NH₃⁹⁺ as a square: a lower bound from the local energy, built term by term

An electron moves around these fixed nuclei, with positions (x, y, z) in bohr:
  1: charge 7 at (0.001, 0.001, 0)
  2: charge 1 at (−0.199, 0.001, 0)
  3: charge 1 at (−0.199, −0.199, 0)
  4: charge 1 at (0.001, −0.199, 0)
E is the ground-state energy. In atomic units, without the constant repulsion between the nuclei, H = −∇²/2 + V, where V is the sum over the nuclei of −(charge)/(distance from the nucleus). Write Δ for ∇².
A variational calculation with many Gaussians gives E ≈ −36.984 (computed). The task is to prove a lower bound without a basis set.

Terms that are alike share a coefficient, and are written as sums:
  Σ is over all the nuclei
  Σ_A is over nucleus 1
  Σ_B is over nuclei 2 and 4
  Σ_C is over nucleus 3
  Σ_K is over the pairs (1, 2) and (1, 4), 0.20 apart
  Σ_L is over the pairs (2, 3) and (4, 3), 0.20 apart
  Σ_M is over the pair (1, 3), 0.28 apart
  Σ_N is over the pair (2, 4), 0.28 apart
  Σ_T is over the triples (1, 2, 3) and (1, 4, 3)
  Σ_U is over the triple (1, 2, 4)
Inside a sum, a, b and d are the electron's distances from the first, second and third nucleus. So |∇a| = 1 and Δa = 2/a, and c = ∇a·∇b is the cosine of the angle between the directions to the two nuclei. Also r² = x² + y² + z².

The local energy of φ = exp(−S) is
  W = Hφ/φ = V + ΔS/2 − |∇S|²/2.
For any state ψ, integration by parts gives ⟨ψ|H − W|ψ⟩ = ∫|∇ψ − ψ∇φ/φ|²/2 ≥ 0, so E ≥ inf W (Barta's inequality). Here S must be finite inside the region. It may have cusps, but no kink across a surface, which would add a delta function to W. W is concave in the coefficients of S, so optimizing them is a convex problem with one constraint for each configuration, and only a few constraints are active. Adding a multiple of f to S changes W at the rate Δf/2 − ∇S·∇f. It can raise the best bound by at most its coefficient times the sum of these rates, weighted by the active constraints' Lagrange multipliers. Limits are for ε → 0⁺. Where W diverges, the constraint is that its leading coefficient is not negative, and the rates are those of that coefficient. The rates use the printed coefficients. Multipliers and optimized values are only computed. The multipliers add up to 1, apart from those where W diverges, and negligible ones are left out. “Proved” means that W ≥ the bound was verified for all configurations by interval arithmetic on boxes, with 1/r as a coordinate far away, and with each pole bounded through its coefficient. Proved bounds are rounded down, and the gaps and their percentages come from the bounds and E as printed.

Start with S = α Σ_A(a) + β Σ_B(a) + γ Σ_C(a), a product of orbitals on all the nuclei. W's poles at the nuclei must not be negative, so α ≥ 7, β ≥ 1 and γ ≥ 1. But far away all the ∇a are parallel, so |∇S|² tends to at least 100, and the best bound is only −50. S needs each cusp only near its own nucleus.

Each new term comes from a scan of simple ones, with additive constants sized from the variational calculation. Every candidate in turn is added, with all the coefficients roughly optimized, and one is picked by how close its bound comes to the computed E, with a penalty for a long formula. The other candidates shown are sampled afterwards, favouring those that gain, but leaving out any that beat it or nearly tie. Pairs of the candidates shown are tried too, though some may be skipped. A pair is kept only if it looks clearly better than those tried that include the term picked and have no tiny coefficient. The search also tries dropping a term that it added earlier, or changing any additive constant in it. These tries are reported only when they are adopted.

Round 1. About 300 candidates are tried for a term δf, including these:
  f = Σ_T(ln(a + b + d)).
  f = ln(Σ_A(exp(−8a)) + 0.2 Σ_B(exp(−8a)) + Σ_C(exp(−8a))).
  f = Σ_M(ab/(a + b)), Δf = Σ_M(2a/(b(a + b)) + 2b/(a(a + b)) + 2c/(a + b) − 2a(2 + c)/(a + b)² − 2b(2 + c)/(a + b)² + 4ab(1 + c)/(a + b)³).
  f = ln(10 Σ_A(exp(−4a)) + Σ_B(exp(−4a)) + Σ_C(exp(−4a))).
  f = ln(Σ(exp(−8a))), for which, with m for the sum, ∇m = Σ((−8 exp(−8a))∇a), Δm = Σ((64 − 16/a) exp(−8a)) and Δf = Δm/m − |∇m|²/m².
With all the coefficients optimized again:
  f | best δ | bound
  Σ_T(ln(a + b + d)) | 0.043 | −47.0
  ln(Σ_A(exp(−8a)) + 0.2 Σ_B(exp(−8a)) + Σ_C(exp(−8a))) | −0.25 | −38.3
  Σ_M(ab/(a + b)) | 2.5 | −40.1
  ln(10 Σ_A(exp(−4a)) + Σ_B(exp(−4a)) + Σ_C(exp(−4a))) | −1.4 | −37.7
  ln(Σ(exp(−8a))) | −0.21 | −38.5
Keep ln(10 Σ_A(exp(−4a)) + Σ_B(exp(−4a)) + Σ_C(exp(−4a))), so that S = α Σ_A(a) + β Σ_B(a) + γ Σ_C(a) + δ ln(10 Σ_A(exp(−4a)) + Σ_B(exp(−4a)) + Σ_C(exp(−4a))).
With δ = −1.4, γ = 0.07, β = 0.15 and α = 2.14, E ≥ −37.71 is proved, which leaves a gap of 0.73 to the computed E.
At the optimum, the active constraints are:
  (1) (−0.05, −0.052, 0.144), 0.16 from nucleus 1: multiplier 0.63
  (2) (0.06, 0.06, 0), 0.083 from nucleus 1: multiplier 0.27
  (3) (−0.256, 0.001, 0), 0.057 from nucleus 2: multiplier 0.1

Round 2. About 260 candidates are tried for a term ηf, including these:
  f = Σ_A(ln(0.5 + a)), Δf = Σ_A(2/(a(0.5 + a)) − 1/(0.5 + a)²).
  f = Σ_N((a − b)²/(a + b)²), Δf = Σ_N(4(a − b)/(a(a + b)²) − 4(a − b)/(b(a + b)²) + 4(1 − c)/(a + b)² − 4(a − b)²/(a(a + b)³) − 4(a − b)²/(b(a + b)³) + 12(1 + c)(a − b)²/(a + b)⁴).
  f = Σ_L(a/(0.5 + b)), Δf = Σ_L(2/(a(0.5 + b)) − 2a/(b(0.5 + b)²) − 2c/(0.5 + b)² + 2a/(0.5 + b)³).
  f = Σ_N(ln(a + b)), Δf = Σ_N(2/(a(a + b)) + 2/(b(a + b)) − 2(1 + c)/(a + b)²).
  f = 1/(0.01 + r²), Δf = 8r²/(0.01 + r²)³ − 6/(0.01 + r²)².
  f = Σ_K(ln(a + b)), Δf = Σ_K(2/(a(a + b)) + 2/(b(a + b)) − 2(1 + c)/(a + b)²).
One more from the sample is left out, because its weighted sum of rates is unreliable.
With all the coefficients optimized again:
  f | rates at (1), (2), (3) | weighted sum | best η | bound
  Σ_A(ln(0.5 + a)) | −2.7, 5.4, −5.8 | −0.82 | −0.35 | −37.44
  Σ_N((a − b)²/(a + b)²) | 9.7, 4.0, −27 | 4.5 | 0.0052 | −37.69
  Σ_L(a/(0.5 + b)) | −0.64, −4.6, 6.6 | −0.99 | −0.13 | −37.62
  Σ_N(ln(a + b)) | −2.4, −16, 4.8 | −5.4 | −0.034 | −37.56
  1/(0.01 + r²) | 1700, 100, 770 | 1200 | 0.00015 | −37.61
  Σ_K(ln(a + b)) | −22, −25, −18 | −22 | −0.023 | −37.24
Keep Σ_K(ln(a + b)), so that S = α Σ_A(a) + β Σ_B(a) + γ Σ_C(a) + δ ln(10 Σ_A(exp(−4a)) + Σ_B(exp(−4a)) + Σ_C(exp(−4a))) + η Σ_K(ln(a + b)).
With η = −0.023, δ = −1.43, γ = 0.09, β = 0.203 and α = 2.133, E ≥ −37.25 is proved, which leaves a gap of 0.27.
At the optimum, the active constraints are:
  (1) (−0.04, −0.04, 0.18), 0.19 from nucleus 1: multiplier 0.98
  (2) (−0.11, 0.01, 0), 0.089 from nucleus 2: multiplier 0.02
  (3) (0.001 + ε, 0.001, 0), on nucleus 1: εW → α − 3.56δ + 10η − 7 (to three digits), multiplier 2.1
  (4) (0.001 + ε, −0.199, 0), on nucleus 4: εW → β − 0.638δ + 5η − 1 (to three digits), multiplier 1.5

Round 3. About 260 candidates are tried for a term ζf, including these:
  f = Σ_L((a − b)²), Δf = Σ_L(12 − 4a/b − 4b/a − 4c).
  f = Σ_K(a/(0.5 + b)), Δf = Σ_K(2/(a(0.5 + b)) − 2a/(b(0.5 + b)²) − 2c/(0.5 + b)² + 2a/(0.5 + b)³).
  f = Σ_K(1/(a + b)), Δf = Σ_K(−2/(a(a + b)²) − 2/(b(a + b)²) + 4(1 + c)/(a + b)³).
  f = ln(Σ(1/(0.02 + a²))), for which, with m for the sum, ∇m = Σ((−2a/(0.02 + a²)²)∇a), Δm = Σ(8a²/(0.02 + a²)³ − 6/(0.02 + a²)²) and Δf = Δm/m − |∇m|²/m².
  f = Σ_M(ln(a + b)), Δf = Σ_M(2/(a(a + b)) + 2/(b(a + b)) − 2(1 + c)/(a + b)²).
  f = Σ_A(ln(0.01 + a²)), Δf = Σ_A(6/(0.01 + a²) − 4a²/(0.01 + a²)²).
  f = Σ_B(1/(0.03 + a²)), Δf = Σ_B(8a²/(0.03 + a²)³ − 6/(0.03 + a²)²).
With all the coefficients optimized again:
  f | rates at (1), (2), (3), (4) | weighted sum | best ζ | bound
  Σ_L((a − b)²) | 1.2, −1.5, 0, −0.40 | 0.55 | 0.088 | −37.205
  Σ_K(a/(0.5 + b)) | −6.5, 5.9, 2.9, −0.80 | −1.4 | −0.076 | −37.177
  Σ_K(1/(a + b)) | 110, −440, −50, −25 | −44 | −0.0039 | −37.131
  ln(Σ(1/(0.02 + a²))) | 20, −41, 0, 0 | 19 | 0.0066 | −37.196
  Σ_M(ln(a + b)) | −10.6, 18.9, 3.54, 0 | −2.6 | −0.027 | −37.180
  Σ_A(ln(0.01 + a²)) | −30, 24, 0, 0 | −29 | −0.0020 | −37.198
  Σ_B(1/(0.03 + a²)) | 520, −2000, 0, 0 | 470 | 0.00063 | −37.184
Keep Σ_K(1/(a + b)), so that S = α Σ_A(a) + β Σ_B(a) + γ Σ_C(a) + δ ln(10 Σ_A(exp(−4a)) + Σ_B(exp(−4a)) + Σ_C(exp(−4a))) + η Σ_K(ln(a + b)) + ζ Σ_K(1/(a + b)).
With ζ = −0.004, η = −0.05, δ = −1.426, γ = 0.07, β = 0.252 and α = 2.232, E ≥ −37.135 is proved, which leaves a gap of 0.15.
At the optimum, the active constraints are:
  (1) (0.035, −0.082, 0.047), 0.10 from nucleus 1: multiplier 0.34
  (2) (−0.07, −0.07, 0.22), 0.24 from nucleus 1: multiplier 0.3
  (3) (−0.34, 0.03, 0), 0.14 from nucleus 2: multiplier 0.3
  (4) (0.022, 0.022, 0), 0.030 from nucleus 1: multiplier 0.06

Round 4. About 260 candidates are tried for a term κf, including these:
  f = Σ_U(abd/(a + b + d)²).
  f = Σ_N((a − b)²/(a + b)²).
  f = Σ_K(1/(a² + b²)), Δf = Σ_K(−12/(a² + b²)² + 8a²/(a² + b²)³ + 8b²/(a² + b²)³ + 16abc/(a² + b²)³).
  f = Σ_C(ln(0.2 + a)), Δf = Σ_C(2/(a(0.2 + a)) − 1/(0.2 + a)²).
  f = Σ_M((a − b)³), Δf = Σ_M(−6a²/b + 30a + 6b²/a − 30b − 12ac + 12bc).
  f = √(0.1 + r²), Δf = 3/√(0.1 + r²) − r²/((0.1 + r²)√(0.1 + r²)).
With all the coefficients optimized again:
  f | rates at (1), (2), (3), (4) | weighted sum | best κ | bound
  Σ_U(abd/(a + b + d)²) | −0.0743, −0.451, −0.358, 4.23 | −0.014 | no gain (meaning under about 1% of what is left to gain)
  Σ_N((a − b)²/(a + b)²) | −5.9, 4.1, 7.3, 8.2 | 1.9 | 0.0010 | −37.129
  Σ_K(1/(a² + b²)) | −3500, 900, 610, 1500 | −650 | −0.000015 | −37.126
  Σ_C(ln(0.2 + a)) | 3.4, −3.5, −5.8, −11 | −2.3 | −0.039 | −37.060
  Σ_M((a − b)³) | −0.94, −0.17, 0.12, 7.3 | 0.10 | no gain
  √(0.1 + r²) | 2.3, −1.3, −3.2, 3.9 | −0.33 | −0.14 | −37.096
Keep Σ_C(ln(0.2 + a)), so that S = α Σ_A(a) + β Σ_B(a) + γ Σ_C(a) + δ ln(10 Σ_A(exp(−4a)) + Σ_B(exp(−4a)) + Σ_C(exp(−4a))) + η Σ_K(ln(a + b)) + ζ Σ_K(1/(a + b)) + κ Σ_C(ln(0.2 + a)).
With κ = −0.039, ζ = −0.0033, η = −0.045, δ = −1.41, γ = 0.147, β = 0.2483 and α = 2.27, E ≥ −37.064 is proved, which leaves a gap of 0.080.
At the optimum, the active constraints are:
  (1) (−0.103, −0.036, 0.038), 0.11 from nucleus 2: multiplier 0.29
  (2) (0.13, 0.13, 0), 0.18 from nucleus 1: multiplier 0.25
  (3) (−0.04, −0.04, 0.25), 0.26 from nucleus 1: multiplier 0.2
  (4) (−0.31, 0.03, 0), 0.11 from nucleus 2: multiplier 0.18
  (5) (0.028, 0.028, 0), 0.038 from nucleus 1: multiplier 0.08

Round 5. About 230 candidates are tried for a term νf, including these:
  f = Σ_M((a − b)³).
  f = Σ_M(ln(a + b)).
  f = Σ_L((a − b)²).
  f = ln(Σ_A(exp(−15a)) + 0.03 Σ_B(exp(−15a)) + Σ_C(exp(−15a))).
  f = ln(Σ_A(exp(−15a)) + Σ_B(exp(−15a)) + 2 Σ_C(exp(−15a))).
Two more from the sample are left out, because their weighted sums of rates are unreliable.
With all the coefficients optimized again:
  f | rates at (1), (2), (3), (4), (5) | weighted sum | best ν | bound
  Σ_M((a − b)³) | −0.86, 0.80, −0.24, 0.13, 5.5 | 0.37 | 0.053 | −37.047
  Σ_M(ln(a + b)) | 32, −18, −15, −14, 22 | 1.0 | 0.0091 | −37.055
  Σ_L((a − b)²) | 1.9, −0.27, 0.87, −0.53, −0.23 | 0.54 | 0.036 | −37.045
  ln(Σ_A(exp(−15a)) + 0.03 Σ_B(exp(−15a)) + Σ_C(exp(−15a))) | 9.5, 41, 69, 47, −270 | 14 | 0.0025 | −37.040
  ln(Σ_A(exp(−15a)) + Σ_B(exp(−15a)) + 2 Σ_C(exp(−15a))) | −9.9, 47, 71, 8.8, −230 | 6.3 | 0.0022 | −37.056
Keep ln(Σ_A(exp(−15a)) + 0.03 Σ_B(exp(−15a)) + Σ_C(exp(−15a))), so that S = α Σ_A(a) + β Σ_B(a) + γ Σ_C(a) + δ ln(10 Σ_A(exp(−4a)) + Σ_B(exp(−4a)) + Σ_C(exp(−4a))) + η Σ_K(ln(a + b)) + ζ Σ_K(1/(a + b)) + κ Σ_C(ln(0.2 + a)) + ν ln(Σ_A(exp(−15a)) + 0.03 Σ_B(exp(−15a)) + Σ_C(exp(−15a))).
With ν = 0.0025, κ = −0.042, ζ = −0.0034, η = −0.0456, δ = −1.434, γ = 0.148, β = 0.2437 and α = 2.224, E ≥ −37.043 is proved, which leaves a gap of 0.059.
At the optimum, the active constraints are:
  (1) (−0.004, −0.077, 0.053), 0.094 from nucleus 1: multiplier 0.327
  (2) (0.13, 0.13, 0), 0.18 from nucleus 1: multiplier 0.33
  (3) (−0.32, 0.01, 0), 0.12 from nucleus 2: multiplier 0.26
  (4) (0.03, 0.03, 0), 0.041 from nucleus 1: multiplier 0.05
  (5) (−0.11, −0.15, 0), 0.10 from nucleus 3: multiplier 0.03
  (6) (−0.06, 0.05, 0), 0.078 from nucleus 1: multiplier 0.003

Round 6. About 220 candidates are tried for a term τf, including these:
  f = ln(Σ_A(exp(−15a)) + Σ_B(exp(−15a)) + 1.5 Σ_C(exp(−15a))).
  f = Σ_M(1/(a² + b²)), Δf = Σ_M(−12/(a² + b²)² + 8a²/(a² + b²)³ + 8b²/(a² + b²)³ + 16abc/(a² + b²)³).
  f = Σ_N(1/(0.1 + ab)), Δf = Σ_N(−2a/(b(0.1 + ab)²) − 2b/(a(0.1 + ab)²) − 2c/(0.1 + ab)² + 2a²/(0.1 + ab)³ + 2b²/(0.1 + ab)³ + 4abc/(0.1 + ab)³).
  f = Σ_B(1/(0.01 + a²)), Δf = Σ_B(8a²/(0.01 + a²)³ − 6/(0.01 + a²)²).
  f = Σ_N(ab/(a + b)), Δf = Σ_N(2a/(b(a + b)) + 2b/(a(a + b)) + 2c/(a + b) − 2a(2 + c)/(a + b)² − 2b(2 + c)/(a + b)² + 4ab(1 + c)/(a + b)³).
One more from the sample is left out, because its weighted sum of rates is unreliable.
With all the coefficients optimized again:
  f | rates at (1), (2), (3), (4), (5), (6) | weighted sum | best τ | bound
  ln(Σ_A(exp(−15a)) + Σ_B(exp(−15a)) + 1.5 Σ_C(exp(−15a))) | −3.5, 47, 16, −210, −50, −28 | 6.4 | 0.0021 | −37.029
  Σ_M(1/(a² + b²)) | −580, 180, 280, 420, −1900, 78 | −93 | −0.000043 | −37.038
  Σ_N(1/(0.1 + ab)) | −110, 88, 55, 63, −49, −83 | 8.8 | 0.00063 | −37.037
  Σ_B(1/(0.01 + a²)) | −1100, 660, 2400, 1600, −2.7, −480 | 560 | 0.0000092 | −37.036
  Σ_N(ab/(a + b)) | 2.4, −2.5, −0.66, −1.7, −0.064, 2.4 | −0.29 | −0.026 | −37.033
Keep ln(Σ_A(exp(−15a)) + Σ_B(exp(−15a)) + 1.5 Σ_C(exp(−15a))), so that S = α Σ_A(a) + β Σ_B(a) + γ Σ_C(a) + δ ln(10 Σ_A(exp(−4a)) + Σ_B(exp(−4a)) + Σ_C(exp(−4a))) + η Σ_K(ln(a + b)) + ζ Σ_K(1/(a + b)) + κ Σ_C(ln(0.2 + a)) + ν ln(Σ_A(exp(−15a)) + 0.03 Σ_B(exp(−15a)) + Σ_C(exp(−15a))) + τ ln(Σ_A(exp(−15a)) + Σ_B(exp(−15a)) + 1.5 Σ_C(exp(−15a))).
With τ = 0.002, ν = 0.0026, κ = −0.04, ζ = −0.0035, η = −0.046, δ = −1.485, γ = 0.138, β = 0.2365 and α = 2.072, E ≥ −37.031 is proved, which leaves a gap of 0.047.

In all, S = 2.072 Σ_A(a) + 0.2365 Σ_B(a) + 0.138 Σ_C(a) − 1.485 ln(10 Σ_A(exp(−4a)) + Σ_B(exp(−4a)) + Σ_C(exp(−4a))) − 0.046 Σ_K(ln(a + b)) − 0.0035 Σ_K(1/(a + b)) − 0.04 Σ_C(ln(0.2 + a)) + 0.0026 ln(Σ_A(exp(−15a)) + 0.03 Σ_B(exp(−15a)) + Σ_C(exp(−15a))) + 0.002 ln(Σ_A(exp(−15a)) + Σ_B(exp(−15a)) + 1.5 Σ_C(exp(−15a)))
gives E ≥ −37.031. The gap is 0.13% of the binding energy, −E.